LiHe₃⁸⁺ as two crossed pairs: a lower bound from the local energy of a combination of Slater functions

An electron moves around these fixed nuclei, with positions (x, y, z) in bohr:
  1: charge 3 at (0.38, 0, 0.45)
  2: charge 2 at (−0.22, 0.6, −0.99)
  3: charge 2 at (−0.22, −0.6, −0.99)
  4: charge 2 at (−0.82, 0, 0.45)
E is the ground-state energy. In atomic units, without the constant repulsion between the nuclei, H = −∇²/2 + V, where V is the sum over the nuclei of −(charge)/(distance from the nucleus). Write Δ for ∇².
A variational calculation with many Gaussians gives E ≈ −8.77 (computed). The task is to prove a lower bound without a basis set.

Terms that are alike share a coefficient, and are written as sums:
  Σ is over all the nuclei
  Σ_A is over nucleus 1
  Σ_B is over nuclei 2 and 3
  Σ_C is over nucleus 4
  Σ_K is over the pair (1, 4), 1.2 apart
  Σ_L is over the pair (2, 3), 1.2 apart
  Σ_M is over the pairs (1, 2) and (1, 3), 1.7 apart
  Σ_N is over the pairs (2, 4) and (3, 4), 1.7 apart
  Σ_U is over the triples (1, 2, 4) and (1, 3, 4)
Inside a sum, a, b and d are the electron's distances from the first, second and third nucleus. So |∇a| = 1 and Δa = 2/a, and c = ∇a·∇b is the cosine of the angle between the directions to the two nuclei. Also r² = x² + y² + z².

For a positive function P, which may have cusps but no kink across a surface, the local energy of φ = P is
  W = Hφ/φ = V − ΔP/(2P).
For any state ψ, integration by parts gives ⟨ψ|H − W|ψ⟩ = ∫|∇ψ − ψ∇φ/φ|²/2 ≥ 0, so E ≥ inf W (Barta's inequality). If P is a linear combination of fixed functions, W ≥ a given bound is one linear constraint on the coefficients for each point, so the best bound comes from linear programs, and needs no integrals. Only a few constraints are active. Adding a multiple of f to P changes W at the rate ((V − W)f − Δf/2)/P. The sum of these rates, weighted by the active constraints' Lagrange multipliers, is the rate at which the best bound starts to change, so it gives the coefficient's sign. The exception is an f that outgrows P far away, as a negative coefficient would then make P negative. Limits are for ε → 0⁺. Where W diverges, the constraint is that its leading coefficient is not negative, and the rates are those of that coefficient. The rates use the printed coefficients. Multipliers and optimized values are only computed. The multipliers add up to 1, apart from those where W diverges, and negligible ones are left out. “Proved” means that P > 0 and W ≥ the bound were verified for all configurations by interval arithmetic on boxes, with 1/r as a coordinate far away, and with each pole bounded through its coefficient. Proved bounds are rounded down, and the gaps and their percentages come from the bounds and E as printed.

Far away, W tends to −k²/2 if P falls off as exp(−kr), so the bound can only approach E if k ≤ √(−2E) ≈ 4.19. Start with equal orbitals on all the nuclei, P = Σ(exp(−3.9a)). At a nucleus, W has a pole with coefficient 3.9/P minus the charge. For one nucleus of each kind:
  nucleus 1: P ≈ 1.012, coefficient 0.854
  nucleus 2: P ≈ 1.012, coefficient 1.854
  nucleus 4: P ≈ 1.012, coefficient 1.854
No pole is negative, and E ≥ −13.2 is proved, which leaves a gap of 4.4 to the computed E. W is lowest at (−0.15, 0, −0.21), 0.85 from nucleus 1, which is constraint (1).

Each new term comes from a scan of simple ones, with exponents and constants sized from the variational calculation. Every candidate in turn is added, with all the coefficients roughly optimized, and is set aside if that fails or makes them very large. One of the rest is picked by how close its bound comes to the computed E, with a penalty for a long formula. The other candidates shown are sampled afterwards, favouring those that gain, but leaving out any that beat it or nearly tie. Pairs of the candidates shown are tried too, though some may be skipped. A pair is kept only if it looks clearly better than those tried that include the term picked and have no tiny coefficient. The search also tries dropping a term that it added earlier. These tries are reported only when they are adopted.

Round 1. About 150 candidates are tried for a term βf, including these:
  f = Σ_L(b exp(−3.9a) + a exp(−3.9b)), Δf = Σ_L((2/b − 7.8b/a + 15.21b − 7.8c) exp(−3.9a) + (2/a − 7.8a/b + 15.21a − 7.8c) exp(−3.9b)). It outgrows P far away, so β ≥ 0.
  f = Σ_K((a − b)² exp(−1.95a − 1.95b)), Δf = Σ_K((4(a − b)/a − 3.9(a − b)²/a − 4(a − b)/b − 3.9(a − b)²/b + 4(1 − c) + 7.605(1 + c)(a − b)²) exp(−1.95a − 1.95b)).
  f = Σ_M((a + b)² exp(−1.95a − 1.95b)), Δf = Σ_M((4(a + b)/a − 3.9(a + b)²/a + 4(a + b)/b − 3.9(a + b)²/b + 4(1 + c) − 15.6(1 + c)(a + b) + 7.605(1 + c)(a + b)²) exp(−1.95a − 1.95b)). It outgrows P far away, so β ≥ 0.
  f = Σ_U((a + b + d) exp(−1.3a − 1.3b − 1.3d)). It outgrows P far away, so β ≥ 0.
  f = Σ_B(exp(−3.9a)/(1 + a)), Δf = Σ_B((−7.8/(a(1 + a)) + 15.21/(1 + a) − 2/(a(1 + a)²) + 7.8/(1 + a)² + 2/(1 + a)³) exp(−3.9a)).
With all the coefficients optimized again:
  f | rate at (1) | best β | bound
  Σ_L(b exp(−3.9a) + a exp(−3.9b)) | −0.11 | no gain (meaning under about 1% of what is left to gain)
  Σ_K((a − b)² exp(−1.95a − 1.95b)) | −0.51 | −2.8 | −12.5
  Σ_M((a + b)² exp(−1.95a − 1.95b)) | 9.3 | 1.1 | −10.8
  Σ_U((a + b + d) exp(−1.3a − 1.3b − 1.3d)) | 8.8 | 1.9 | −10.3
  Σ_B(exp(−3.9a)/(1 + a)) | −0.41 | −0.65 | −12.8
Keep Σ_U((a + b + d) exp(−1.3a − 1.3b − 1.3d)), so that P = Σ(exp(−3.9a)) + β Σ_U((a + b + d) exp(−1.3a − 1.3b − 1.3d)).
With β = 1.8, E ≥ −10.37 is proved, which leaves a gap of 1.6.
At the optimum, the active constraints are:
  (1) (−0.19, 0, −1.04), 0.60 from nuclei 2 and 3: multiplier 0.59
  (2) (0.15, 0, 0.37), 0.24 from nucleus 1: multiplier 0.41

Round 2. About 150 candidates are tried for a term γf, including these:
  f = z² exp(−6√(0.5 + r²)), Δf = (2 + 36r²z²/(0.5 + r²) + 6r²z²/((0.5 + r²)√(0.5 + r²)) − 42z²/√(0.5 + r²)) exp(−6√(0.5 + r²)).
  f = Σ_M((a − b)² exp(−1.95a − 1.95b)), Δf = Σ_M((4(a − b)/a − 3.9(a − b)²/a − 4(a − b)/b − 3.9(a − b)²/b + 4(1 − c) + 7.605(1 + c)(a − b)²) exp(−1.95a − 1.95b)).
  f = Σ_N(a² exp(−3.9b)), Δf = Σ_N((6 − 7.8a²/b + 15.21a² − 15.6ac) exp(−3.9b)). It outgrows P far away, so γ ≥ 0.
  f = Σ_A(exp(−3.9a)), Δf = Σ_A((15.21 − 7.8/a) exp(−3.9a)).
With all the coefficients optimized again:
  f | rates at (1), (2) | weighted sum | best γ | bound
  z² exp(−6√(0.5 + r²)) | 0.0038, 0.010 | 0.0063 | 22 | −10.28
  Σ_M((a − b)² exp(−1.95a − 1.95b)) | 0.11, 0.65 | 0.33 | 2.5 | −10.02
  Σ_N(a² exp(−3.9b)) | −0.053, −1.6 | −0.69 | no gain
  Σ_A(exp(−3.9a)) | −0.031, 0.98 | 0.38 | 9.0 | −9.81
Keep Σ_A(exp(−3.9a)), so that P = Σ(exp(−3.9a)) + β Σ_U((a + b + d) exp(−1.3a − 1.3b − 1.3d)) + γ Σ_A(exp(−3.9a)).
With γ = 9 and β = 10, E ≥ −9.84 is proved, which leaves a gap of 1.1.

Round 3. About 150 candidates are tried for a term δf, including these:
  f = Σ_M((a − b)² exp(−1.95a − 1.95b)).
  f = Σ_C(a² exp(−3.9a)), Δf = Σ_C((6 − 23.4a + 15.21a²) exp(−3.9a)). It outgrows P far away, so δ ≥ 0.
  f = Σ_K(a exp(−3.9b)), Δf = Σ_K((2/a − 7.8a/b + 15.21a − 7.8c) exp(−3.9b)).
  f = Σ_N(ab exp(−1.95a − 1.95b)), Δf = Σ_N((2a/b + 2b/a − 3.9a(2 + c) − 3.9b(2 + c) + 2c + 7.605ab(1 + c)) exp(−1.95a − 1.95b)). It outgrows P far away, so δ ≥ 0.
  f = Σ_K(exp(−3.9b)/(0.5 + a)), Δf = Σ_K((−7.8/(b(0.5 + a)) + 15.21/(0.5 + a) − 2/(a(0.5 + a)²) + 7.8c/(0.5 + a)² + 2/(0.5 + a)³) exp(−3.9b)).
  f = Σ_K(exp(−1.95a − 3.9b)), Δf = Σ_K((−3.9/a − 7.8/b + 3.8025(5 + 4c)) exp(−1.95a − 3.9b)).
  f = Σ_M(exp(−3.12a − 0.78b)), Δf = Σ_M((−6.24/a − 1.56/b + 0.6084(17 + 8c)) exp(−3.12a − 0.78b)).
With all the coefficients optimized again:
  f | best δ | bound
  Σ_M((a − b)² exp(−1.95a − 1.95b)) | 10 | −9.62
  Σ_C(a² exp(−3.9a)) | no gain
  Σ_K(a exp(−3.9b)) | no gain
  Σ_N(ab exp(−1.95a − 1.95b)) | no gain
  Σ_K(exp(−3.9b)/(0.5 + a)) | 1.0 | −9.79
  Σ_K(exp(−1.95a − 3.9b)) | 8.6 | −9.77
  Σ_M(exp(−3.12a − 0.78b)) | 0.96 | −9.78
Keep Σ_M((a − b)² exp(−1.95a − 1.95b)), so that P = Σ(exp(−3.9a)) + β Σ_U((a + b + d) exp(−1.3a − 1.3b − 1.3d)) + γ Σ_A(exp(−3.9a)) + δ Σ_M((a − b)² exp(−1.95a − 1.95b)).
With δ = 10, γ = 5 and β = 11.4, E ≥ −9.64 is proved, which leaves a gap of 0.87.

Round 4. So far k = 3.9. Try other values in P = Σ(exp(−ka)) + β Σ_U((a + b + d) exp(−ka/3 − kb/3 − kd/3)) + γ Σ_A(exp(−ka)) + δ Σ_M((a − b)² exp(−0.5ka − 0.5kb)), with k/3 rounded up to two digits, optimizing the coefficients for each:
  k = 3: −10.44
  k = 3.3: −9.76
  k = 3.6: −9.57
  k = 3.9: −9.62
  k = 4.1: −10.04
Keep k = 3.6, so that P = Σ(exp(−3.6a)) + β Σ_U((a + b + d) exp(−1.2a − 1.2b − 1.2d)) + γ Σ_A(exp(−3.6a)) + δ Σ_M((a − b)² exp(−1.8a − 1.8b)).
With δ = 5, γ = 4 and β = 6.1, E ≥ −9.6 is proved, which leaves a gap of 0.83.

Round 5. About 150 candidates are tried for a term ηf, including these:
  f = Σ_K(b exp(−3.6a)), Δf = Σ_K((2/b − 7.2b/a + 12.96b − 7.2c) exp(−3.6a)).
  f = y² exp(−6√(0.5 + r²)), Δf = (2 + 36r²y²/(0.5 + r²) + 6r²y²/((0.5 + r²)√(0.5 + r²)) − 42y²/√(0.5 + r²)) exp(−6√(0.5 + r²)).
  f = Σ_N(exp(−2.88a − 0.72b)), Δf = Σ_N((−5.76/a − 1.44/b + 0.5184(17 + 8c)) exp(−2.88a − 0.72b)).
  f = Σ_M(ab exp(−1.8a − 1.8b)), Δf = Σ_M((2a/b + 2b/a − 3.6a(2 + c) − 3.6b(2 + c) + 2c + 6.48ab(1 + c)) exp(−1.8a − 1.8b)). It outgrows P far away, so η ≥ 0.
  f = Σ_N((b² − a²) exp(−6b)), Δf = Σ_N((12a²/b − 36b − 36a² + 24ac + 36b²) exp(−6b)).
  f = exp(−6√(0.5 + r²)), Δf = (36r²/(0.5 + r²) + 6r²/((0.5 + r²)√(0.5 + r²)) − 18/√(0.5 + r²)) exp(−6√(0.5 + r²)).
With all the coefficients optimized again:
  f | best η | bound
  Σ_K(b exp(−3.6a)) | −0.53 | −9.39
  y² exp(−6√(0.5 + r²)) | −29 | −9.53
  Σ_N(exp(−2.88a − 0.72b)) | −2.5 | −9.52
  Σ_M(ab exp(−1.8a − 1.8b)) | no gain
  Σ_N((b² − a²) exp(−6b)) | −0.062 | −9.56
  exp(−6√(0.5 + r²)) | 4.8 | −9.56
Keep Σ_K(b exp(−3.6a)), so that P = Σ(exp(−3.6a)) + β Σ_U((a + b + d) exp(−1.2a − 1.2b − 1.2d)) + γ Σ_A(exp(−3.6a)) + δ Σ_M((a − b)² exp(−1.8a − 1.8b)) + η Σ_K(b exp(−3.6a)).
With η = −0.6, δ = 4, γ = 4.5 and β = 6, E ≥ −9.4 is proved, which leaves a gap of 0.63.
At the optimum, the active constraints are:
  (1) (−0.18, 0, −1.03), 0.60 from nuclei 2 and 3: multiplier 0.79
  (2) (0.38, 0, 0.63), 0.18 from nucleus 1: multiplier 0.09
  (3) (−0.7, 0, 0.43), 0.12 from nucleus 4: multiplier 0.06
  (4) (0.21, 0, −0.37), 0.84 from nucleus 1: multiplier 0.06

Round 6. About 140 candidates are tried for a term ζf, including these:
  f = Σ_N(ab exp(−3a − 3b)), Δf = Σ_N((2a/b + 2b/a − 6a(2 + c) − 6b(2 + c) + 2c + 18ab(1 + c)) exp(−3a − 3b)).
  f = x² exp(−3.6√(0.5 + r²))/(0.5 + r²), Δf = (2/(0.5 + r²) − 25.2x²/((0.5 + r²)√(0.5 + r²)) − 14x²/(0.5 + r²)² + 12.96r²x²/(0.5 + r²)² + 18r²x²/((0.5 + r²)²√(0.5 + r²)) + 8r²x²/(0.5 + r²)³) exp(−3.6√(0.5 + r²)).
  f = Σ_N(ab exp(−5a − 5b)), Δf = Σ_N((2a/b + 2b/a − 10a(2 + c) − 10b(2 + c) + 2c + 50ab(1 + c)) exp(−5a − 5b)).
  f = Σ_K(a exp(−3.6b)), Δf = Σ_K((2/a − 7.2a/b + 12.96a − 7.2c) exp(−3.6b)).
  f = Σ_N((b − a) exp(−3.6b)), Δf = Σ_N((−2/a + 2/b − 14.4 + 7.2a/b − 12.96a + 12.96b + 7.2c) exp(−3.6b)).
With all the coefficients optimized again:
  f | rates at (1), (2), (3), (4) | weighted sum | best ζ | bound
  Σ_N(ab exp(−3a − 3b)) | 0.0025, −0.0019, −0.046, 0.0011 | −0.00089 | no gain
  x² exp(−3.6√(0.5 + r²))/(0.5 + r²) | −0.0069, −0.0080, −0.032, −0.0089 | −0.0086 | −1.1 | −9.38
  Σ_N(ab exp(−5a − 5b)) | −0.00024, −0.0000090, −0.00080, −0.00018 | −0.00025 | −670 | −9.29
  Σ_K(a exp(−3.6b)) | −0.018, −0.025, 2.4, −0.019 | 0.13 | 0.28 | −9.37
  Σ_N((b − a) exp(−3.6b)) | −0.0024, 0.069, −12, 0.041 | −0.71 | −0.77 | −9.31
Keep Σ_N(ab exp(−5a − 5b)), so that P = Σ(exp(−3.6a)) + β Σ_U((a + b + d) exp(−1.2a − 1.2b − 1.2d)) + γ Σ_A(exp(−3.6a)) + δ Σ_M((a − b)² exp(−1.8a − 1.8b)) + η Σ_K(b exp(−3.6a)) + ζ Σ_N(ab exp(−5a − 5b)).
With ζ = −670, η = −0.7, δ = 3.7, γ = 5 and β = 5.9, E ≥ −9.31 is proved, which leaves a gap of 0.54.

In all, P = Σ(exp(−3.6a)) + 5.9 Σ_U((a + b + d) exp(−1.2a − 1.2b − 1.2d)) + 5 Σ_A(exp(−3.6a)) + 3.7 Σ_M((a − b)² exp(−1.8a − 1.8b)) − 0.7 Σ_K(b exp(−3.6a)) − 670 Σ_N(ab exp(−5a − 5b))
gives E ≥ −9.31. The gap is 6.2% of the binding energy, −E.